Eight spin-½ electrons on Haldane's sphere at 2l = 5 with Coulomb repulsion, total spin 0

N = 8 spin-½ electrons share the 6 orbitals of one Landau level on a sphere, a finite shell with l = 5/2. That is the value 2l = (3/4) N − 1 of the singlet ν = 4/3 state. With n_m the number of pairs of angular momentum 2l − m (spin triplets for odd m, singlets otherwise), and Haldane's pseudopotentials V_m as coefficients,
H = 1.0451 n₀ + 0.5475 n₁ + 0.4322 n₂ + 0.3814 n₃ + 0.3559 n₄ + 0.345 n₅.
These are the rounded values for 1/r (in units of e²/εℓ) in the n = 0 Landau level, with r the chord in magnetic lengths ℓ and radius √(5/2). There is no neutralizing background. Bound the lowest energy E with total spin S = 0.

Bounds are rounded outwards (lower ones down, upper ones up), and the certificate's constant down. Gaps come from the printed numbers.

The 6 numbers n_m ≥ 0 sum to 28, of which S(S + 1)/2 + 3N(N − 2)/8 = 18 are triplets. Spread evenly over the pair states they give 16.0388, the mean energy of all 105 states with S = S_z = 0. The best S = 0 vector in 29 occupation states (8 ms) gives E ≤ 15.0317. Gaps to the upper bound are given as shares of the 1.0071 gained below that mean.

Minimizing ⟨H⟩ over mean n_m, under conditions that every state obeys, bounds E from below. The rank-k density multipole has the square G_k = 8 + 2 Σ R_k(m) n_m ≥ 0, where the 6j symbol in R_k(m) = 6(−1)^m{5/2 5/2 5−m; 5/2 5/2 k} makes it a polynomial in x = (5 − m)(6 − m)/17.5 − 1: R₁ = x, R₂ = (105 x² + 6 x − 35)/64. The spin density gives G′_k = 24 + 2 (Σ_triplet − 3 Σ_singlet) R_k n_m ≥ 0. The four holes form h_m = n_m − (1/3) w_m ≥ 0 pairs in a channel of w_m states, so n₀ ≥ 11/3, n₁ ≥ 9, n₂ ≥ 7/3 and so on.
With G₁ alone, the minimum 13.4651 has n₁ = 96/7, n₂ = 10 and n₃ = 30/7, where R₁ ≈ 0.143, −0.314, −0.657 and G₁ = 0.
With G₁ and G₂ alone, the minimum 14.1972 has n₀ ≈ 1.01, n₁ = 18, n₂ = 32/27 and n₄ = 164/21, where R₂ ≈ 0.357, −0.500, −0.414, 0.657 and G₁ = G₂ = 0.
With G₁, …, G₃ alone, the minimum 14.6462 has n₀ ≈ 2.51, n₁ = 283/21, n₂ = 89/27, n₃ = 95/21 and n₄ = 88/21, where R₃ ≈ 0.119, −0.452, 0.376, 0.414, −0.314 and G₁ = G₂ = G₃ = 0.
Each row gives the bound, and the multipole that its minimum violates most (relative to its constant term), both from unrounded n_m.
conditions | E ≥ | gap | worst multipole | time
G_k, k ≤ 1 | 13.4651 | 156% | G₂ = −13 | <1 ms
G_k, k ≤ 2 | 14.1972 | 83% | G₃ = −12 | <1 ms
G_k, k ≤ 3 | 14.6462 | 38% | G′₂ = −2.3 | <1 ms
all G_k, G′_k | 14.6524 | 38% | all ≥ 0 | <1 ms
+ holes | 15.0065 | 2.5% | all ≥ 0 | 1 ms
Onsager's choice, subtracting the potential's own multipole expansion, gives 14.6304 (gap 40%).

A rounded certificate for the full linear program subtracts
0.1038 G₁ + 0.3993 h₀ + 0.0423 h₄ + 0.0348 h₅ + 0.0204 (triplets − 18)
from H, leaving the constant 1.078000 and pair energies ≥ 0.497400. So E ≥ 28·0.497400 + 1.078000 ≥ 15.0052. The best trial state's excess of 0.0265 over that sits, by unrounded values, in h₅ (62%) and h₄ (32%), with the other 6% in smaller terms. The unrounded certificate, which isn't printed, proves the stronger 15.0065.

For cubic O, O†O + OO† has no three-body part, so it constrains the n_m too. Its positivity for O = a†a†a† (T1: 10 blocks up to 2×2, 10 ms) leaves the bound as it is. Adding O = a†a†a (T2: 15 blocks up to 6×6, 40 ms) gives 15.0241 (gap 0.75%). In all, 15.0241 ≤ E ≤ 15.0317, with the lower bound from the run with T2, whose own certificate isn't printed.

The mean n_m at each optimum, and the structure factor from all the unrounded n_m (uncertified):
m | x | spread evenly | linear program | + T1, T2 | best trial
0 | 0.71 | 5.24 | 3.67 | 3.67 | 3.67
1 | 0.14 | 10.80 | 10.14 | 10.44 | 10.49
2 | −0.31 | 3.33 | 5.33 | 4.93 | 5.13
3 | −0.66 | 6.00 | 6.86 | 6.54 | 6.04
4 | −0.89 | 1.43 | 1.00 | 1.40 | 1.20
5 | −1.00 | 1.20 | 1.00 | 1.02 | 1.47
G_k/8 for k = 1, …, 5, linear program: 0, 0.09, 0.85, 0.56, 0.42.
+ T1, T2: 0.00, 0.16, 0.71, 0.53, 0.50.
Best trial: 0.00, 0.20, 0.57, 0.74, 0.40.

The same conditions, spin by spin:
S | E ≥ | E ≤
0 | 15.0241 | 15.0317
1 | 15.0345 | 15.0877
2 | 15.0782 | 15.1141
So the ground state has S = 0. A Zeeman term −B S_z forces S = 2 when B > 0.0796, and can't when 0 ≤ B < 0.0232.